Free energy of a three-colour plaquette model on the square lattice

Each site of the infinite square lattice has one of the colours a, b, c. Counting the distinct colours in it, each 2×2 block has Boltzmann weight 1 with one colour; 2 with two colours; and is otherwise forbidden. Bound κ = lim Z^(1/N), where Z sums these weights on a rectangle of N sites with free boundaries. The free energy per site is −kT ln κ.

Bounds are rounded outwards (lower ones down, upper ones up), and the gaps between them come from the printed numbers.

Let λₙ and μₙ be the growth factors of Z per row on an open strip and on a cylinder, with rows of n sites. Building Z column by column instead uses a matrix S that is symmetric, because the weights are mirror symmetric. Rayleigh's principle for S, with half of a strip as trial vector, gives κ^(n−m) ≥ λₙ/λₘ for odd m < n, and tr Sⁿ gives κⁿ ≤ μₙ for even n (Calkin–Wilf).

Each growth factor is the top eigenvalue of a transfer matrix T. Rows equivalent under spatial symmetry or any permutation of the states form one class. Entry (i, j) sums the weights of all rows of class j that can follow one of class i. Rows that are forbidden, or that nothing can follow, are left out.

Strip of 1, on a alone: λ₁ = 3.
Strip of 2, on aa, ab: T = [5 8; 4 4], so λ₂ = (9 + √129)/2 ≈ 10.179.
Cylinder of 2, joined both ways round, on aa, ab: T = [9 16; 8 8], so μ₂ = (17 + 3√57)/2 ≈ 19.825.
Strip of 3, on aaa, aab, aba, abc: T = [9 24 16 8; 6 18 8 4; 8 16 8 0; 4 8 0 4] maps (11, 7, 7, 3) to (403, 260, 256, 112), so 256/7 ≤ λ₃ ≤ 112/3. Numerically, λ₃ ≈ 36.882.
Cylinder of 3, on aaa, aab, abc: T = [17 72 0; 12 44 0; 0 0 8] has the characteristic factor x² − 61x − 116, so μ₃ = (61 + 3√465)/2 ≈ 62.846.
Strip of 4, on aaaa, aaab, aaba, aabb, aabc, abab, abac, abba, abbc, abca: T = [17 40 48 16 32 32 32 24 8 0; 10 26 36 20 16 16 16 12 4 0; 12 36 28 12 8 16 8 16 8 0; 8 40 24 10 8 16 16 16 16 8; 8 16 8 4 12 0 8 0 8 8; 16 32 32 16 0 16 0 16 0 0; 8 16 8 8 8 0 8 0 8 0; 12 24 32 16 0 16 0 12 0 0; 4 8 16 16 16 0 16 0 4 0; 0 0 0 8 16 0 0 0 0 8] maps (112, 73, 71, 71, 28, 71, 29, 62, 32, 8) to (15208, 9914, 9652, 9622, 3804, 9664, 3912, 8384, 4344, 1080), so 3912/29 ≤ λ₄ ≤ 9664/71. Numerically, λ₄ ≈ 135.75.
Cylinder of 4, on aaaa, aaab, aabb, aabc, abab, abac: T = [33 160 64 0 64 64; 20 116 48 0 32 16; 16 96 52 0 32 0; 0 0 0 40 0 0; 32 128 64 0 32 0; 16 32 0 0 0 16] has the characteristic factor x⁵ − 249x⁴ + 3176x³ + 217072x² − 1953024x − 2105344, so μ₄ ≈ 231.38.

Each eigenvalue lies between a Rayleigh quotient and the largest ratio (Tv)ᵢ/vᵢ of a positive vector (Collatz–Wielandt), and what follows uses those enclosures unrounded, or the exact values. The table takes the best m, and gives the least gap so far in ln κ over the estimated entropy, Δ ≈ 0.68 per site.
n | m | κ ≥ | κ ≤ | gap/Δ | time
2 | 1 | 3.3929 | 4.4525 | 40% | <0.01 s
3 | 1 | 3.5062 | – | 35% | <0.01 s
4 | 3 | 3.6807 | 3.9002 | 8.5% | <0.01 s
5 | 3 | 3.7000 | – | 7.7% | <0.01 s
6 | 5 | 3.7391 | 3.8308 | 3.6% | 0.01 s
7 | 5 | 3.7458 | – | 3.3% | <0.01 s
8 | 7 | 3.7617 | 3.8117 | 1.9% | 0.08 s
9 | 7 | 3.7650 | – | 1.8% | 0.07 s
10 | 9 | 3.7736 | 3.8044 | 1.2% | 0.8 s
11 | 9 | 3.7756 | – | 1.1% | 0.9 s
12 | 11 | 3.7810 | 3.8011 | 0.78% | 10 s

The trial vector may also weight the states a, b, c along each side of the strip: (0, 1, 1) lifts √(λ₃/λ₁) from 3.5062 to 3.7806, and (0, 1, 1) lifts √(λ₅/λ₃) from 3.7000 to 3.7960.

Altogether 3.7960 ≤ κ ≤ 3.8011, so 1.3339 ≤ ln κ ≤ 1.3353. With all weights raised to the powers 1 ∓ 0.2, μ₁₂ gives κ ≤ 3.3362 and κ ≤ 4.3362. As ln κ is convex in that power, chords to κ ≥ 3.7960 bound its slope, the mean log weight per site: 0.645 ≤ ⟨ln w⟩ ≤ 0.666. So the entropy has 0.667 ≤ ln κ − ⟨ln w⟩ ≤ 0.691.